Conserved strings in an Ising model with transverse fields on some sites on a square with a triangular roof

Each site has a spin ½ with Pauli matrices X, Y, Z, and a string is a product of these. Find the lowest eigenvalue E₀, and the next, of
  (a) H = Z₁Z₂ − Z₁Z₄ − 2Z₁Z₅ − Z₂Z₃ − 2Z₂Z₅ + Z₃Z₄ − 2X₁ − 2X₃
  (b) H = Z₁Z₂ + Z₁Z₄ + Z₁Z₅ + Z₂Z₃ − 2Z₂Z₅ + Z₃Z₄ − 4X₄
  (c) H = −Z₁Z₂ − 3Z₁Z₄ − Z₁Z₅ − 3Z₂Z₃ − Z₂Z₅ − 3Z₃Z₄ − 4X₂ − X₄
  (d) H = −Z₁Z₂ − 3Z₁Z₄ − Z₁Z₅ − Z₂Z₃ − Z₂Z₅ − 3Z₃Z₄ − 4X₃

Lower bounds are rounded down. Percentages come from the rounded numbers as printed.

(a) A sum Σ aP of mutually anticommuting strings squares to Σ a², so it is at least −√(Σ a²). Splitting the terms into such groups,
  −2X₁ − 2Z₁Z₅ ≥ −√(4 + 4) = −2√2
  −2X₃ − Z₂Z₃ ≥ −√(4 + 1) = −√5
  Z₁Z₂ − Z₁Z₄ + Z₃Z₄ − 2Z₂Z₅ ≥ −5 (term by term)
and E₀ ≥ −5 − 2√2 − √5 ≥ −10.0645.

The independent strings q₁ = Z₂Z₄ and q₂ = Z₂Z₅ commute with each other and with every term, so each can be set to ±1. Since Z₁Z₄ = q₁·Z₁Z₂, Z₁Z₅ = q₂·Z₁Z₂, Z₃Z₄ = q₁·Z₂Z₃, Z₂Z₅ = q₂,
  H = −2q₂ + (1 − q₁ − 2q₂)Z₁Z₂ − 2X₁ + (−1 + q₁)Z₂Z₃ − 2X₃.
Here Z₁Z₂ and X₁ anticommute, and Z₂Z₃ and X₃ anticommute, while the two groups commute. In a sector both groups and their product are traceless, so each gives a square root with either sign.

Each row is a sector. Its lowest level is the constant, if any, minus the length of each vector of coefficients.
q₁ q₂ | constant | coefficients of Z₁Z₂, X₁ | coefficients of Z₂Z₃, X₃ | lowest level
+ + | −2 | (−2, −2) | (0, −2) | −4 − 2√2 ≈ −6.828
+ − | 2 | (2, −2) | (0, −2) | −2√2 ≈ −2.828
− + | −2 | (0, −2) | (−2, −2) | −4 − 2√2 ≈ −6.828
− − | 2 | (4, −2) | (−2, −2) | 2 − 2√2 − 2√5 ≈ −5.301

Each choice of the q's and of the roots' signs holds two states. So E₀ = −4 − 2√2 ≈ −6.8284, with four states. The next level is 2 − 2√2 − 2√5, and the gap is 6 − 2√5 ≈ 1.5279. The first bound was 47% too low.

(b) Grouping the terms,
  −4X₄ + Z₁Z₄ ≥ −√(16 + 1) = −√17
  Z₁Z₂ + Z₂Z₃ + Z₃Z₄ + Z₁Z₅ − 2Z₂Z₅ ≥ −6 (term by term)
and E₀ ≥ −6 − √17 ≥ −10.1232.

The independent strings q₁ = Z₁Z₂, q₂ = Z₁Z₃ and q₃ = Z₁Z₅ commute with each other and with every term, so each can be set to ±1. Since Z₃Z₄ = q₂·Z₁Z₄, Z₁Z₂ = q₁, Z₁Z₅ = q₃, Z₂Z₃ = q₁q₂, Z₂Z₅ = q₁q₃,
  H = q₁ + q₃ + q₁q₂ − 2q₁q₃ + (1 + q₂)Z₁Z₄ − 4X₄.
Here Z₁Z₄ and X₄ anticommute. In a sector their sum is traceless, and gives a square root with either sign.

q₁ q₂ q₃ | constant | coefficients of Z₁Z₄, X₄ | lowest level
+ + + | 1 | (2, −4) | 1 − 2√5 ≈ −3.472
+ + − | 3 | (2, −4) | 3 − 2√5 ≈ −1.472
+ − + | −1 | (0, −4) | −5
+ − − | 1 | (0, −4) | −3
− + + | 1 | (2, −4) | 1 − 2√5 ≈ −3.472
− + − | −5 | (2, −4) | −5 − 2√5 ≈ −9.472
− − + | 3 | (0, −4) | −1
− − − | −3 | (0, −4) | −7

Each choice of the q's and of the roots' signs holds two states. So E₀ = −5 − 2√5 ≈ −9.4721, with two states. The next level is −7, and the gap is −2 + 2√5 ≈ 2.4721. The first bound was 6.9% too low.

(c) Grouping the terms,
  −4X₂ − 3Z₂Z₃ ≥ −√(16 + 9) = −5
  −X₄ − 3Z₁Z₄ ≥ −√(1 + 9) = −√10
  −Z₁Z₂ − 3Z₃Z₄ − Z₁Z₅ − Z₂Z₅ ≥ −6 (term by term)
and E₀ ≥ −11 − √10 ≥ −14.1623.

The independent strings q₁ = Z₁Z₃ and q₂ = Z₁Z₅ commute with each other and with every term, so each can be set to ±1. Since Z₂Z₃ = q₁·Z₁Z₂, Z₂Z₅ = q₂·Z₁Z₂, Z₃Z₄ = q₁·Z₁Z₄, Z₁Z₅ = q₂,
  H = −q₂ + (−1 − 3q₁ − q₂)Z₁Z₂ − 4X₂ + (−3 − 3q₁)Z₁Z₄ − X₄.
Here Z₁Z₂ and X₂ anticommute, and Z₁Z₄ and X₄ anticommute, while the two groups commute. In a sector both groups and their product are traceless, so each gives a square root with either sign.

q₁ q₂ | constant | coefficients of Z₁Z₂, X₂ | coefficients of Z₁Z₄, X₄ | lowest level
+ + | −1 | (−5, −4) | (−6, −1) | −1 − √37 − √41 ≈ −13.486
+ − | 1 | (−3, −4) | (−6, −1) | −4 − √37 ≈ −10.083
− + | −1 | (1, −4) | (0, −1) | −2 − √17 ≈ −6.123
− − | 1 | (3, −4) | (0, −1) | −5

Each choice of the q's and of the roots' signs holds two states. So E₀ = −1 − √37 − √41 ≈ −13.4859, with two states. The next level is −4 − √37, and the gap is −3 + √41 ≈ 3.4031. The first bound was 5.0% too low.

(d) Grouping the terms,
  −4X₃ − 3Z₃Z₄ ≥ −√(16 + 9) = −5
  −Z₁Z₂ − Z₂Z₃ − 3Z₁Z₄ − Z₁Z₅ − Z₂Z₅ ≥ −7 (term by term)
and E₀ ≥ −12.

The independent strings q₁ = Z₁Z₂, q₂ = Z₁Z₄ and q₃ = Z₁Z₅ commute with each other and with every term, so each can be set to ±1. Since Z₃Z₄ = q₁q₂·Z₂Z₃, Z₁Z₂ = q₁, Z₁Z₄ = q₂, Z₁Z₅ = q₃, Z₂Z₅ = q₁q₃,
  H = −q₁ − 3q₂ − q₃ − q₁q₃ + (−1 − 3q₁q₂)Z₂Z₃ − 4X₃.
Here Z₂Z₃ and X₃ anticommute. In a sector their sum is traceless, and gives a square root with either sign.

q₁ q₂ q₃ | constant | coefficients of Z₂Z₃, X₃ | lowest level
+ + + | −6 | (−4, −4) | −6 − 4√2 ≈ −11.657
+ + − | −2 | (−4, −4) | −2 − 4√2 ≈ −7.657
+ − + | 0 | (2, −4) | −2√5 ≈ −4.472
+ − − | 4 | (2, −4) | 4 − 2√5 ≈ −0.472
− + + | −2 | (2, −4) | −2 − 2√5 ≈ −6.472
− + − | −2 | (2, −4) | −2 − 2√5 ≈ −6.472
− − + | 4 | (−4, −4) | 4 − 4√2 ≈ −1.657
− − − | 4 | (−4, −4) | 4 − 4√2 ≈ −1.657

Each choice of the q's and of the roots' signs holds two states. So E₀ = −6 − 4√2 ≈ −11.6569, with two states. The next level is −2 − 4√2, and the gap is 4. The first bound was 2.9% too low.